The best order of 6 unequal line charges in a linear harmonic trap

6 classical particles move on the x axis: 3 of kind A (charge q = 1, trap energy 0.5x² − 0.5x) and 3 of kind B (charge q = 4, trap energy 2x² + 0.4x). A pair at distance r adds −qq′ ln r. Find the order in the ground state, and enclose its energy E₀.

Bounds, including the cost of other orders, are rounded outwards (lower ones down, upper ones up), and the closest rival's energy down and its slack up. Percentages come from the printed bounds.

In a fixed order each pair energy is convex in x′ − x, so it lies above its tangent at trial positions, a constant force qq′/r. The particles then decouple. With G the net force on one from the others and the linear term, minimizing kx²/2 − Gx, where k = q, gives E ≥ E_trial − Σ (kx − G)²/(2k) for that whole order. Take BBBAAA at −3.2, −0.9, 1.3, 2.9, 3.7, 4.6. For each later particle, a row gives the distance, the pair energy and the force on that particle.
B₁ | 2.3, −13.327, 6.957 | 4.5, −24.065, 3.556 | 6.1, −7.233, 0.656 | 6.9, −7.726, 0.58 | 7.8, −8.216, 0.513
B₂ | 2.2, −12.615, 7.273 | 3.8, −5.34, 1.053 | 4.6, −6.104, 0.87 | 5.5, −6.819, 0.727
B₃ | 1.6, −1.88, 2.5 | 2.4, −3.502, 1.667 | 3.3, −4.776, 1.212
A₄ | 0.8, 0.223, 1.25 | 1.7, −0.531, 0.588
A₅ | 0.9, 0.105, 1.111
particle | G | kx | slack
B₁ | −12.662 | −12.8 | 0.0024
B₂ | −3.366 | −3.6 | 0.0068
B₃ | 5.05 | 5.2 | 0.0028
A₄ | 2.871 | 2.9 | 0.00042
A₅ | 3.756 | 3.7 | 0.0016
A₆ | 4.651 | 4.6 | 0.0013
The rows' pair energies sum to −60.567 − 30.878 − 10.158 − 0.308 + 0.105, and the trap adds 40.390. The minimum for BBBAAA is therefore in [−61.432, −61.415].

trial for BBBAAA | lower | upper | gap/(Σ_pairs qq′)
equal spacing 1.6 from −2.6, matched to the equilibrium | −73 | −55 | 21%
equilibrium rounded to 0.1 | −61.432 | −61.415 | 0.020%
equilibrium rounded to 0.01 | −61.42310 | −61.42249 | 0.00070%
equilibrium rounded to 0.001 | −61.4225960 | −61.4225890 | 8.0×10⁻⁶%
Here Σ_pairs qq′ = 87.

The closest rival, BBABAA, taken at −3.2, −0.9, 0.6, 1.9, 3.6, 4.6, has the unbalanced forces 0.153, 0.159, −0.041, 0.094, 0.063, −0.128, so it can't go below its energy less its slack, −59.900 − 0.019 = −59.919. Certifying all 20 orders at their equilibria, in interval arithmetic, took 0.02 s. The table has the lowest 14 and the highest two.
rank | order | spacings | E, at least
1 | BBBAAA | 2.30, 2.17, 1.60, 0.82, 0.91 | −61.4225913
2 | BBABAA | 2.30, 1.48, 1.31, 1.70, 0.95 | −59.91
3 | BABBAA | 1.60, 1.30, 2.15, 1.72, 0.95 | −58.65
4 | BBAABA | 2.29, 1.45, 0.69, 1.27, 1.91 | −58.16
5 | ABBBAA | 1.56, 2.19, 2.18, 1.72, 0.96 | −57.56
6 | BABABA | 1.60, 1.30, 1.46, 1.33, 1.92 | −56.95
7 | BBAAAB | 2.29, 1.44, 0.67, 0.66, 1.29 | −56.08
8 | ABBABA | 1.56, 2.19, 1.48, 1.33, 1.92 | −55.86
9 | BAABBA | 1.56, 0.69, 1.22, 2.17, 1.94 | −55.58
10 | BABAAB | 1.60, 1.30, 1.43, 0.70, 1.31 | −54.90
11 | ABABBA | 1.55, 1.51, 1.28, 2.19, 1.94 | −54.55
12 | ABBAAB | 1.56, 2.19, 1.45, 0.70, 1.32 | −53.81
13 | BAABAB | 1.56, 0.69, 1.22, 1.47, 1.37 | −53.59
14 | AABBBA | 0.86, 1.36, 2.13, 2.21, 1.95 | −53.35
19 | AABABB | 0.86, 1.36, 1.45, 1.26, 2.24 | −49.98
20 | AAABBB | 0.83, 0.73, 1.27, 2.09, 2.26 | −48.72
The first equilibrium's energy is at most −61.4225912. So −61.4225913 ≤ E₀ ≤ −61.4225912, and the ground state is BBBAAA. Any other order costs at least 1.5 more, about 1.7% of Σ_pairs qq′.